Stability against breakup of charges (−2, +3, +1, −1, −1) of masses (5, 2, 2, 1, 1) in a plane

Five point charges move in a continuous plane, with H = Σ pᵢ²/2mᵢ + Σᵢ<ⱼ qᵢqⱼ/rᵢⱼ and ħ = 1. Particles 1 to 5 have charges −2, +3, +1, −1, −1 and masses 5, 2, 2, 1, 1. E is the bottom of the spectrum, at zero total momentum, with identical particles symmetric in space. Labels such as 12 name groups of particles. Is there a bound state, and by how much?

All bounds are rounded outwards (lower ones down, upper ones up). Percentages come from the printed numbers and, except the first trial function's, are rounded down.

By the HVZ theorem the continuum starts at the lowest breakup into two fragments. A trial energy proves binding only against lower bounds on those. A fragment with no attraction counts as 0, and a pair with attraction −g/r and ν = 1/mᵢ + 1/mⱼ has −2g²/ν. Triples are bounded below by a verified local energy (Barta) or by their pairs, and quadruples by a splitting into triples. Upper bounds come from Gaussians or from their own breakups. Rounded outwards:
12: g = 6, ν = 0.7, energy [−102.858, −102.857]
13: g = 2, ν = 0.7, energy [−11.429, −11.428]
24, 25: g = 3, ν = 1.5, energy −12
34, 35: g = 1, ν = 1.5, energy [−1.334, −1.333]
123: [−103.047, −102.857], not shown to be below its pair 12
124, 125: [−105.400, −104.740], at least 1.8% below its pair 12
134, 135: [−11.452, −11.428], not shown to be below its pair 13
234, 235: [−12.023, −12.000], not shown to be below its pair 24
245: [−19.884, −19.822], at least 65% below its pair 24
345: [−1.497, −1.486], at least 11% below its pair 34
1234, 1235: [−105.867, −104.807]
1245: [−105.839, −104.976]
1345: [−11.450, −11.428]
2345: [−19.954, −19.822]

The breakups, up to symmetry, are:
fragments | their charges | energy
124 + 35 | 0, 0 | [−106.734, −106.073]
1245 + 3 | −1, +1 | [−105.839, −104.976]
1234 + 5 | +1, −1 | [−105.867, −104.807]
345 + 12 | −1, +1 | [−104.355, −104.343]
123 + 45 | +2, −2 | [−103.047, −102.857]
245 + 13 | +1, −1 | [−31.313, −31.250]
134 + 25 | −2, +2 | [−23.452, −23.428]
2345 + 1 | +2, −2 | [−19.954, −19.822]
234 + 15 | +3, −3 | [−12.023, −12.000]
1345 + 2 | −3, +3 | [−11.450, −11.428]
145 + 23 | −4, +4 | 0
The lowest is 124 + 35.

A first trial function is exp(−Σ aᵢⱼrᵢⱼ²), with a₁₂ = 120, a₁₃ = 0.098, a₂₄ = a₂₅ = 0.32, a₃₄ = a₃₅ = 0.30 and the rest zero. Its kinetic energy is Σaν ≈ (120 × 0.7 + 0.098 × 0.7 + 2 × 0.32 × 1.5 + 2 × 0.30 × 1.5) ≈ 85.9. Each ⟨1/r⟩ is √(2π/Ω), where Ω is the pair's resistance in a network of conductances aᵢⱼ: Ω₁₂ = 0.008328, Ω₁₃ = 2.458, Ω₁₄ = Ω₁₅ = 2.194, Ω₂₃ = 2.453, Ω₂₄ = Ω₂₅ = 2.187, Ω₃₄ = Ω₃₅ = 2.266, Ω₄₅ = 3.226. The potential energy is −6 × 27.47 − 2 × 1.599 + 4 × 1.692 + 3 × 1.600 − 6 × 1.695 − 2 × 1.665 + 1.396 ≈ −168.6. The total, about −82.7, is 23% short of −106.734.

Sums of such Gaussians, symmetrized and with every aᵢⱼ locally optimized as a random search adds terms, under a growing cap on their widths, give in ball arithmetic the upper bounds U. Margins are relative, and rounded down.
Gaussians | U | margin below −106.734 | below −106.073 (no proof) | seconds
1 | −83.2 | −22.1% | −21.6% | 0.02
4 | −104.9 | −1.72% | −1.11% | 0.1
12 | −105.9 | −0.782% | −0.164% | 0.5
35 | −106.378 | −0.334% | 0.287% | 1.5
100 | −106.490 | −0.229% | 0.393% | 4.1
300 | −106.508 | −0.212% | 0.410% | 25

The best U is 0.44 below the fragments' own upper bound, but two upper bounds prove nothing. Binding stays unproved until 124 + 35 can be shown to lie above −106.508. A separate splitting of H into triples gives E ≥ −109.36, so the binding energy is at most 3.29.

In the last trial state (⟨1/r⟩ is rounded so as to raise the energy, and ⟨r⟩ is uncertified):
pairs | qᵢqⱼ | ⟨1/r⟩ | ⟨r⟩ | ⟨r⟩ of the pair alone
12 | −6 | 34.205 | 0.0585 | 0.0583
13 | −2 | 1.5911 | 0.942 | 0.175
14, 15 | +2 | 2.7987 | 0.727 | –
23 | +3 | 1.5632 | 0.943 | –
24, 25 | −3 | 2.9182 | 0.728 | 0.250
34, 35 | −1 | 2.2384 | 0.869 | 0.750
45 | +1 | 1.5007 | 1.06 | –